An electron and a repulsive charge in a disc with a magnetic field, a flux line and a Robin wall: local-energy bounds

In effective atomic units, H = ½(−i∇ + A)² + 1/r acts in the 2D continuum region r < 1, with ∂ψ/∂r = −ψ at r = 1. The vector potential A_φ = r + 0.5/r describes a uniform field B = 2 and a line of 0.5 flux quanta at the centre. States go as e^(imφ). The wave function is regular at r = 0. Bound E, the lowest level with m = −1, from both sides. Levels are counted within that sector.

Bounds, including intermediate ones, are rounded outwards (lower ones down, upper ones up). Gaps and shortfalls come from the printed numbers.

Here ½(m/r + A_φ)² = 0.125/r² − 0.5 + ½r², so the kinetic energy has angular momentum 1/2. Since 1/r − 0.5 + ½r² ≥ 1, and the lowest level without it is at least 1.686, E ≥ 2.686.

Put r = x and write the radial function as r^(1/2) f(x). On 0 < x < 1,
  Hf = [−x f″ − 2f′ + (2 − x + x³)f]/(2x).
The boundary condition is f′(1) = −(3/2)f(1). If f > 0 inside, E lies between the extremes of the local energy e = Hf/f (Barta). For e to stay finite, f needs f′(0) = f(0) (the cusp).

Degree 2 allows:
  f = 7 + 7x − 8x²,
  f′ = 7 − 16x,
  f″ = −16,
  2x·Hf = 55x − 23x² + 15x³ + 7x⁴ − 8x⁵,
  e = (55 − 23x + 15x² + 7x³ − 8x⁴)/(14 + 14x − 16x²).
Expand both polynomials in x^j(1 − x)^(4 − j):
j | numerator | denominator | ratio
0 | 55 | 14 | 3.93
1 | 197 | 70 | 2.81
2 | 276 | 110 | 2.51
3 | 188 | 66 | 2.85
4 | 46 | 12 | 3.83
The denominators are positive, so f has no other zero and e is a weighted mean of the ratios. Rows 2 and 0, rounded outwards, prove 2.50 ≤ E ≤ 3.93. Subdivision sharpens that to 2.80 ≤ E ≤ 3.93, with e least near x = 0.51.

Degree 6 does better:
  f = 54 + 54x − 47x² − 40x³ + 15x⁴ + 14x⁵ − 6x⁶,
  f′ = 54 − 94x − 120x² + 60x³ + 70x⁴ − 36x⁵,
  f″ = −94 − 240x + 180x² + 280x³ − 180x⁴,
  2x·Hf = 336x + 332x² − 279x³ − 296x⁴ + 218x⁵ − 66x⁶ + 21x⁷ + 14x⁸ − 6x⁹,
  e = (336 + 332x − 279x² − 296x³ + 218x⁴ − 66x⁵ + 21x⁶ + 14x⁷ − 6x⁸)/(108 + 108x − 94x² − 80x³ + 30x⁴ + 28x⁵ − 12x⁶).
Expand both polynomials in x^j(1 − x)^(8 − j):
j | numerator | denominator | ratio
0 | 336 | 108 | 3.1111
1 | 3020 | 972 | 3.1070
2 | 11453 | 3686 | 3.1072
3 | 23818 | 7672 | 3.1045
4 | 29693 | 9560 | 3.1060
5 | 22702 | 7296 | 3.1116
6 | 10366 | 3334 | 3.1092
7 | 2588 | 836 | 3.0957
8 | 274 | 88 | 3.1136
Rows 7 and 8, rounded outwards, prove 3.0956 ≤ E ≤ 3.1137. Subdivision sharpens that to 3.1052 ≤ E ≤ 3.1137, with e least near x = 0.86.

The next level in the sector is Δ ≈ 10.9 higher. Polynomials fitted to flatten e about a numerical solution's energy, checked exactly, give:
degree | lower | upper | gap/Δ | seconds
4 | 3.066 | 3.134 | 0.0062 | 0.007
6 | 3.1057 | 3.1080 | 2.1e-4 | 0.009
8 | 3.106857 | 3.106895 | 3.5e-6 | 0.01
10 | 3.10687630 | 3.10687674 | 4.0e-8 | 0.02

At E ≈ 3.107 the eigenfunction's series begins 1 + x − 0.869x² − 0.746x³ + 0.289x⁴ + 0.232x⁵, and f/54 begins 1 + x − 0.870x² − 0.741x³ + 0.278x⁴ + 0.259x⁵. The printed f of degree 6 has ⟨r⟩ ≈ 0.7063, against 0.7063 for the eigenfunction (both uncertified). Its bounds are 7.8e-4 Δ apart, while its mean energy is only 1.1e-9 Δ above E (from unrounded values). The comparison bound falls short of the best upper bound by 0.039 Δ (potential's minimum).

Local-energy bounds on the same level as the outer wall moves:
outer wall's r | lower | upper
0.7 | 4.873 | 4.874
0.9 | 3.525 | 3.526
1 | 3.106 | 3.107
1.3 | 2.365 | 2.366